Two unequal rooms joined by one door

The hard box 0 < x < 8, 0 < y < 10 has a thin hard wall at x = 5, open for 1 < y < 7. Bound the lowest levels of the continuum −∇².

Bounds, including those on the lowest level's shift, are rounded outwards (lower ones down, upper ones up). Gaps, percentages and the shift come from the printed numbers.

Without the wall, the first levels are 41π²/1600 = 0.2529 and 89π²/1600 = 0.5490. With the door shut, the first is π²/20 = 0.49348. At energy E, the mode sin qy with q = mπ/10 has κ = √(q² − E), and with unit value at the wall and zero at both ends, its slope drops there by D = κ(coth 5κ + coth 3κ).

Weinstein's method lowers the levels by relaxing ψ = 0 on the wall to the single condition ∫gψ dy = 0. Take g = 1 on (0, 0.75), 8 on (0.75, 1), 12 on (7, 7.25) and 1 on (7.25, 10), so that G = ∫g sin qy dy = [1 + 7 cos(3q/4) − 8 cos(q) + 12 cos(7q) − 11 cos(29q/4) − cos(10q)]/q. At E = 0.307:

m | κ | D | G | G²/D ≤
1 | 0.4564i | −0.3000 | 4.102 | −56.08
2 | 0.2963 | 0.7454 | −3.537 | 16.79
3 | 0.7624 | 1.541 | 4.938 | 15.83
4 | 1.1279 | 2.258 | 1.9065 | 1.61
5 | 1.470 | 2.940 | 0.299 | 0.04
6 | 1.8017 | 3.603 | 4.393 | 5.36
7 | 2.128 | 4.256 | 2.472 | 1.44
8 | 2.4514 | 4.903 | −0.351 | 0.03
9 | 2.7726 | 5.545 | 4.905 | 4.34
10 | 3.0923 | 6.185 | −0.373 | 0.03

The later terms add at most 9.97, for a total of at most −0.64. A negative total means that the constraint removes the one level below E, so λ₁ ≥ 0.307. From above, let ψ solve −∇²ψ = Eψ in each room. Across the door it is piecewise linear, with 0 at the ends and 2 at 1.5, 6 at 4 and 3 at 6.5. Its transform is F = [−4 sin(q) + 12/5 sin(3q/2) + 14/5 sin(4q) + 24/5 sin(13q/2) − 6 sin(7q)]/q². At E = 0.318:

m | κ | D | F | F²D ≤
1 | 0.4683i | −0.3763 | 19.648 | −145.2
2 | 0.2771 | 0.7209 | 7.749 | 43.3
3 | 0.7552 | 1.528 | −5.760 | 50.7
4 | 1.123 | 2.249 | −1.992 | 9.0
5 | 1.4661 | 2.933 | 0.123 | 0.1
6 | 1.7986 | 3.597 | −1.523 | 8.4
7 | 2.1256 | 4.251 | 0.190 | 0.2
8 | 2.449 | 4.898 | −0.399 | 0.8
9 | 2.7706 | 5.541 | −1.635 | 14.9
10 | 3.0906 | 6.181 | 0.243 | 0.4

The later terms add at most 15.6, for a total of at most −1.8. This has the sign of ∫|∇ψ|² − Eψ², so λ₁ ≤ 0.318. With several functions of each kind the sums become matrices, whose negative eigenvalues count the levels. The first row below starts afresh, with a constant g on each piece of wall and a single hat function in each door, and later rows subdivide these, most finely near the wall's tips.

functions g, ψ | λ₁ | λ₂ | λ₃ | λ₄ | λ₁'s gap/shift | time
2, 1 | 0.294 to 0.337 | 0.655 to 0.704 | 0.754 to 0.839 | 1.05 to 1.29 | 24% | 0.1 s
7, 5 | 0.3095 to 0.3157 | 0.666 to 0.680 | 0.781 to 0.797 | 1.088 to 1.154 | 3.4% | 0.2 s
14, 11 | 0.3107 to 0.3120 | 0.6683 to 0.6702 | 0.7836 to 0.7858 | 1.091 to 1.100 | 0.71% | 0.2 s
29, 23 | 0.31117 to 0.31130 | 0.6686 to 0.6690 | 0.7841 to 0.7845 | 1.092 to 1.095 | 0.071% | 0.5 s

The shift of λ₁ from the shut room is 0.1821 to 0.1824, and the table divides by the first. That is 76% of what removing the wall would give, with 60% of it open.